Temple's inequality for the spin-1/2 XXZ model on a graph of six sites and seven bonds

The bonds ⟨ij⟩ are 1–2, 1–3, 2–4, 2–5, 3–4, 3–5, 5–6. H = Σ J [SᵢˣSⱼˣ + SᵢʸSⱼʸ + Δ SᵢᶻSⱼᶻ], in the sector whose total Sᶻ is N below its maximum. Enclose the lowest eigenvalue E₀ for
  (a) N = 2; J = 4; Δ = 1
  (b) N = 2; J = 4; Δ = 2

Bounds on energies and overlaps are rounded outwards (lower ones down, upper ones up). Percentages come from the rounded numbers as printed.

(a) Turn sites 1, 4 and 5 by π about z, which reverses the sign of the transverse terms (Marshall). No off-diagonal element is positive, so by Perron–Frobenius some ground state is nonnegative and has every symmetry. Up to the site permutations (1 4) and (2 3), the amplitudes (with their weights) are ψ₁ on ↓↓↑↑↑↑ (4), ψ₂ on ↓↑↑↓↑↑ (1), ψ₃ on ↓↑↑↑↓↑ (2), ψ₄ on ↓↑↑↑↑↓ (2), ψ₅ on ↑↓↓↑↑↑ (1), ψ₆ on ↑↓↑↑↓↑ (2), ψ₇ on ↑↓↑↑↑↓ (2), ψ₈ on ↑↑↑↑↓↓ (1). The weight w counts the configurations that share an amplitude. H is symmetric for the squared norm Σ wψ², and ⟨H⟩ = Σ wψ(Hψ)/Σ wψ². On the amplitudes, H acts as
  (Hψ)₁ = ψ₁ − 2ψ₂ − 2ψ₃ − 2ψ₅
  (Hψ)₂ = −8ψ₁ − ψ₂
  (Hψ)₃ = −4ψ₁ − 3ψ₃ − 2ψ₄ − 4ψ₆
  (Hψ)₄ = −2ψ₃ + ψ₄ − 4ψ₇
  (Hψ)₅ = −8ψ₁ − 5ψ₅ − 4ψ₆
  (Hψ)₆ = −4ψ₃ − 2ψ₅ − ψ₆ − 2ψ₇
  (Hψ)₇ = −4ψ₄ − 2ψ₆ − ψ₇ − 2ψ₈
  (Hψ)₈ = −4ψ₇ + 3ψ₈

Delete row and column 6. What is left maps (1, 1, 1, 1, 2, 1, 1) to (−7, −9, −9, −5, −18, −7, −1), so none of its levels is below the smallest entry-by-entry ratio of the second vector to the first (Barta). By interlacing, the second level of these equations is at least β = −9. Then ⟨(H − E₀)(H − β)⟩ ≥ 0 gives E₀ ≥ ⟨H⟩ − σ²/(β − ⟨H⟩), for a state of variance σ² with ⟨H⟩ < β (Temple), while E₀ ≤ ⟨H⟩.

ψ = (1, 1, 2, 1, 3, 2, 1, 0) has Hψ = (−11, −9, −20, −7, −31, −18, −9, −4), and
  ⟨ψ|ψ⟩ = 4 + 1 + 8 + 2 + 9 + 8 + 2 = 34
  ⟨ψ|Hψ⟩ = −44 − 9 − 80 − 14 − 93 − 72 − 18 = −330
  ⟨Hψ|Hψ⟩ = 484 + 81 + 800 + 98 + 961 + 648 + 162 + 16 = 3250
So ⟨H⟩ = −330/34 = −165/17 ≤ −9.7058 and σ² = 3250/34 − (330/34)² ≈ 1.3841. In terms of the three sums, Temple's bound is (β⟨ψ|Hψ⟩ − ⟨Hψ|Hψ⟩)/(β⟨ψ|ψ⟩ − ⟨ψ|Hψ⟩), so E₀ ≥ [−9·(−330) − 3250]/[−9·34 + 330] = −35/3 ≥ −11.6667.

ψ = (5, 5, 8, 3, 15, 8, 3, 1) has Hψ = (−51, −45, −82, −25, −147, −76, −33, −9), and
  ⟨ψ|ψ⟩ = 100 + 25 + 128 + 18 + 225 + 128 + 18 + 1 = 643
  ⟨ψ|Hψ⟩ = −1020 − 225 − 1312 − 150 − 2205 − 1216 − 198 − 9 = −6335
  ⟨Hψ|Hψ⟩ = 10404 + 2025 + 13448 + 1250 + 21609 + 11552 + 2178 + 81 = 62547
So ⟨H⟩ = −6335/643 ≤ −9.8522 and σ² = 62547/643 − (6335/643)² ≈ 0.2068. Then E₀ ≥ [−9·(−6335) − 62547]/[−9·643 + 6335] = −1383/137 ≥ −10.0949. This state's squared overlap with the ground state is at least (β − ⟨H⟩)/(β − E₀) (Eckart), and so by the lower bound at least 0.778.

Hence −10.0949 ≤ E₀ ≤ −9.8522, a gap of 5.0% of the trial energy's depth below the best unsymmetrized configuration (at −5). Numerically (uncertified) E₀ ≈ −9.8673, so the lower bound has 94% of the slack.

(b) Now
  (Hψ)₁ = 2ψ₁ − 2ψ₂ − 2ψ₃ − 2ψ₅
  (Hψ)₂ = −8ψ₁ − 2ψ₂
  (Hψ)₃ = −4ψ₁ − 6ψ₃ − 2ψ₄ − 4ψ₆
  (Hψ)₄ = −2ψ₃ + 2ψ₄ − 4ψ₇
  (Hψ)₅ = −8ψ₁ − 10ψ₅ − 4ψ₆
  (Hψ)₆ = −4ψ₃ − 2ψ₅ − 2ψ₆ − 2ψ₇
  (Hψ)₇ = −4ψ₄ − 2ψ₆ − 2ψ₇ − 2ψ₈
  (Hψ)₈ = −4ψ₇ + 6ψ₈

Delete row and column 5. What is left maps (1, 1, 5, 2, 3, 2, 1) to (−10, −10, −50, −14, −30, −20, −2), so β = −10.

ψ = (1, 1, 1, 0, 4, 1, 0, 0) has Hψ = (−10, −10, −14, −2, −52, −14, −2, 0), and
  ⟨ψ|ψ⟩ = 4 + 1 + 2 + 16 + 2 = 25
  ⟨ψ|Hψ⟩ = −40 − 10 − 28 − 208 − 28 = −314
  ⟨Hψ|Hψ⟩ = 400 + 100 + 392 + 8 + 2704 + 392 + 8 = 4004
So ⟨H⟩ = −314/25 = −12.56 and σ² = 4004/25 − (314/25)² = 2.4064. Then E₀ ≥ [−10·(−314) − 4004]/[−10·25 + 314] = −27/2 = −13.5.

ψ = (3, 2, 5, 1, 15, 5, 1, 0) has Hψ = (−38, −28, −64, −12, −194, −62, −16, −4), and
  ⟨ψ|ψ⟩ = 36 + 4 + 50 + 2 + 225 + 50 + 2 = 369
  ⟨ψ|Hψ⟩ = −456 − 56 − 640 − 24 − 2910 − 620 − 32 = −4738
  ⟨Hψ|Hψ⟩ = 5776 + 784 + 8192 + 288 + 37636 + 7688 + 512 + 16 = 60892
So ⟨H⟩ = −4738/369 ≤ −12.8401 and σ² = 60892/369 − (4738/369)² ≈ 0.1506. Then E₀ ≥ [−10·(−4738) − 60892]/[−10·369 + 4738] = −1689/131 ≥ −12.8932. This state's squared overlap with the ground state is at least 0.981.

Hence −12.8932 ≤ E₀ ≤ −12.8401, a gap of 1.9% of the trial energy's depth below the best unsymmetrized configuration (at −10). Numerically E₀ ≈ −12.8526, so the lower bound has 76% of the slack.